Moment hierarchy for the spin-1/2 Heisenberg model on a planar tiling (4³; 4⁴; 4⁸), J = (1, 0.8)

Spins 1/2 sit on an infinite planar tiling with the polygons (4³; 4⁴; 4⁸) around its vertices. Its 2D cell has six sites (A, B, C1 to C4), and C1(1,0) is C1 shifted by (1,0) cells. Each cell's twelve bonds form two symmetry classes:
class 1, J₁ = 1: A–C1, A–C1(1,0), A–C2, A–C2(0,1), A–C3, A–C3(1,0), A–C4, A–C4(0,1) (making a connected net)
class 2, J₂ = 0.8: B–C1, B–C2, B–C3(0,−1), B–C4(−1,0) (making four-arm stars)
H = Σ J Sᵢ·Sⱼ counts each bond once, with ħ = 1. Bound the ground-state energy per site, e.

Bounds and proved ranges are rounded outwards (lower ends down, upper ends up), and a tiny safety margin can shift even round values. Gaps and percentages come from the printed numbers.

Let c₁, c₂ be the means of ⟨S·S⟩ over each class. Then e = (4/3)c₁ + (8/15)c₂. Squares give a first bound. Their four-spin terms cancel by S×S = iS, and an unbonded pair is given its extreme S·S.
Let S be A's spin, and L₁ the sum over C1, C1(1,0), C2, C2(0,1), C3, C3(1,0), C4, C4(0,1). For U = −5S − 0.5 L₁ + iS×L₁ and V = 2.5 + S·L₁,
  0 ≤ U†·U + V² = 25 + 18S·L₁ + L₁².
On average S·L₁ = 8c₁ and L₁² ≤ 20, so 144c₁ ≥ −45.
Let S be B's spin, and L₂ the sum over C1, C2, C3(0,−1), C4(−1,0). For U = −3S − 0.5 L₂ + iS×L₂ and V = 1.5 + S·L₂,
  0 ≤ U†·U + V² = 9 + 10S·L₂ + L₂².
On average S·L₂ = 4c₂ and L₂² ≤ 6, so 40c₂ ≥ −15.
Multiplying by 0.009259 and 1/75 and adding gives e ≥ −0.61666 + R, with the remainder R = 0.00004 c₁ (rounded away from zero). Since c₁ ≥ −3/4, R ≥ −0.00003. So e ≥ −0.6167.

Any state bounds e from above. These repeat a unit along the given cell vectors, perhaps with commuting or disjoint gates on top, so that interval arithmetic can evaluate them on the infinite lattice.
optimized unit | repeated by | e ≤
six unentangled spins | (1,0) (0,1) | −0.4666
six spins with 12 commuting gates exp(−iθSᶻSᶻ), one a bond, in local axes | (1,0) (0,1) | −0.5744
two 12-site clusters | (2,0) (0,2) | −0.5481
two 12-site clusters joined by four 4-site and one 3-site gate | (2,0) (0,2) | −0.5780

The matrix ⟨P†Q⟩ over any list of operators is positive semidefinite in every state. A ground state averaged over symmetries keeps its energy, so entries can be equated under translations and 8 point operations, and many vanish or coincide by spin symmetries and time reversal. Optimizing over the remaining entries, or moments, is a semidefinite program, whose dual certificate is verified in interval arithmetic. Lists are centred on A, B and C1, with 1 included, and reach is the sum of an operator's sites' distances from the centre, in bonds. For example, with A, C1, C2 as sites 0 to 2, the matrix's real part, summed over components, includes
P \ Q | S₀ | S₁ | S₂ | iS₀×S₁ | iS₀×S₂
S₀ | 3/4 | c₁ | c₁ | −c₁ | −c₁
S₁ | c₁ | 3/4 | ⟨S₁·S₂⟩ | c₁ | 0
S₂ | c₁ | ⟨S₁·S₂⟩ | 3/4 | 0 | c₁
iS₀×S₁ | −c₁ | c₁ | 0 | 3/8 − (1/2)c₁ | (1/2)⟨S₁·S₂⟩
iS₀×S₂ | −c₁ | 0 | c₁ | (1/2)⟨S₁·S₂⟩ | 3/8 − (1/2)c₁

rung | operators added (how many at each centre) | moments | e ≥ | relative gap to −0.5780 | uncertified c₁, c₂ | seconds
1 | Sᵢ to reach 1 (9+5+4) | 11 | −1.4001 | 142% | −0.750, −0.750 | <0.1
2 | Sᵢ to reach 3 (41+29+29) | 68 | −1.4001 | 142% | −0.750, −0.750 | <0.1
3 | Sᵢ·Sⱼ on bonds to reach 3 (24+12+20) | 117 | −0.8872 | 53% | −0.465, −0.500 | <0.1
4 | Sᵢ×Sⱼ on bonds to reach 5 (56+36+45) | 399 | −0.6362 | 10% | −0.325, −0.381 | 0.3
5 | rank-2 SᵢSⱼ on bonds to reach 3 (24+12+20) | 399 | −0.6362 | 10% | −0.325, −0.381 | 0.3
6 | products of spins two steps apart to reach 2 (108+30+51) | 1183 | −0.5988 | 3.6% | −0.302, −0.368 | 2
7 | three-spin products to reach 2 (112+24+12) | 1321 | −0.5970 | 3.3% | −0.302, −0.365 | 2
8 | Sᵢ to reach 5 (97+85+80); Sᵢ·Sⱼ on bonds to reach 5 (56+36+45); Sᵢ×Sⱼ on bonds to reach 7 (96+72+88); rank-2 SᵢSⱼ on bonds to reach 5 (56+36+45); three-spin products to reach 4 (208+72+92) | 4402 | −0.5943 | 2.8% | −0.300, −0.363 | 32
Rank 2 is the symmetric traceless part of the tensor product, and pairs two steps apart get all three products. Three-spin products live on connected triples, as Sᵢ(Sⱼ·Sₖ) and Sᵢ·(Sⱼ×Sₖ). The levels of a four-arm star require 4c₂ ≥ −1.5, but rungs 1, 2, 3, 4 and 5 have −3.000, −3.000, −2.000, −1.524 and −1.524. Rung 6 has −1.472. Here and below, a list inherits the bound of any list that it contains, where that is higher than its own solve gave.

Starting from rung 7's −0.5970, each group of operators is either dropped or extended by one shell, and the extensions' gains were used to choose rung 8:
operators | e ≥ if dropped | next reach (how many) | moments | e ≥ if extended
Sᵢ | −0.6047 | 4 (57+45+60) | 1718 | −0.5968
Sᵢ·Sⱼ on bonds | −0.5971 | 5 (56+36+45) | 1580 | −0.5970
Sᵢ×Sⱼ on bonds | −0.6086 | 7 (96+72+88) | 2037 | −0.5962
rank-2 SᵢSⱼ on bonds | −0.5970 | 5 (56+36+45) | 1580 | −0.5970
products of spins two steps apart | −0.6005 | not run | – | –
three-spin products | −0.5988 | 3 (176+56+80) | 1559 | −0.5952
Dropping Sᵢ×Sⱼ on bonds costs most, 0.0116 or 61% of that rung's gap. Of the extensions that were run, that of three-spin products gains most, 0.0018 or 9.5% of that rung's gap. Adding Sᵢ·Sⱼ on bonds gained 0.5129 at first, but only 0.0001 of that is lost by dropping them now.

Rung 8 raises the −0.6167 worked out above to −0.5943, with a separate certificate that isn't printed. So −0.5943 ≤ e ≤ −0.5780, which is 0.1114 to 0.1277 below the unentangled state's −0.4666. Quantum Monte Carlo on 864 sites at temperature 1/40 gives an uncertified −0.5877 ± 0.0001, 40% of the way from the lower bound to the upper. Minimizing and maximizing a mean under rung 7 and e ≤ −0.5780 bounds it too.
symmetry-averaged mean | rung 8, uncertified | best trial state | proved range
c₁ | −0.300 | −0.292 | −0.309 to −0.283
c₂ | −0.363 | −0.353 | −0.375 to −0.312
S·S on A–B (2 steps) | 0.197 | not run | 0.113 to 0.238
S·S on A–A(1,0) (2 steps) | 0.195 | not run | 0.085 to 0.245
S·S on A–C1(0,1) (3 steps) | −0.200 | not run | −0.283 to −0.082
S·S on A–C1(0,−1) (3 steps) | −0.196 | not run | −0.291 to −0.049
S·S on A–A(1,1) (4 steps) | 0.177 | not run | not run

At other values of the spin S, rung 7 and a state with commuting gates, its repeating unit and angles chosen afresh for each row, give these bounds, beside the rung's uncertified means, all divided by S²:
S | e/S² ≥ | e/S² ≤ | relative gap | c₁ | c₂ | S·S on A–B
1 | −2.1177 | −2.0718 | 2.2% | −1.10 | −1.22 | 0.88
3/2 | −2.0306 | −2.0010 | 1.5% | −1.07 | −1.14 | 0.92
2 | −1.9882 | −1.9666 | 1.1% | −1.05 | −1.11 | 0.94
5/2 | −1.9631 | −1.9461 | 0.87% | −1.04 | −1.08 | 0.95
3 | −1.9466 | −1.9327 | 0.72% | −1.03 | −1.07 | 0.96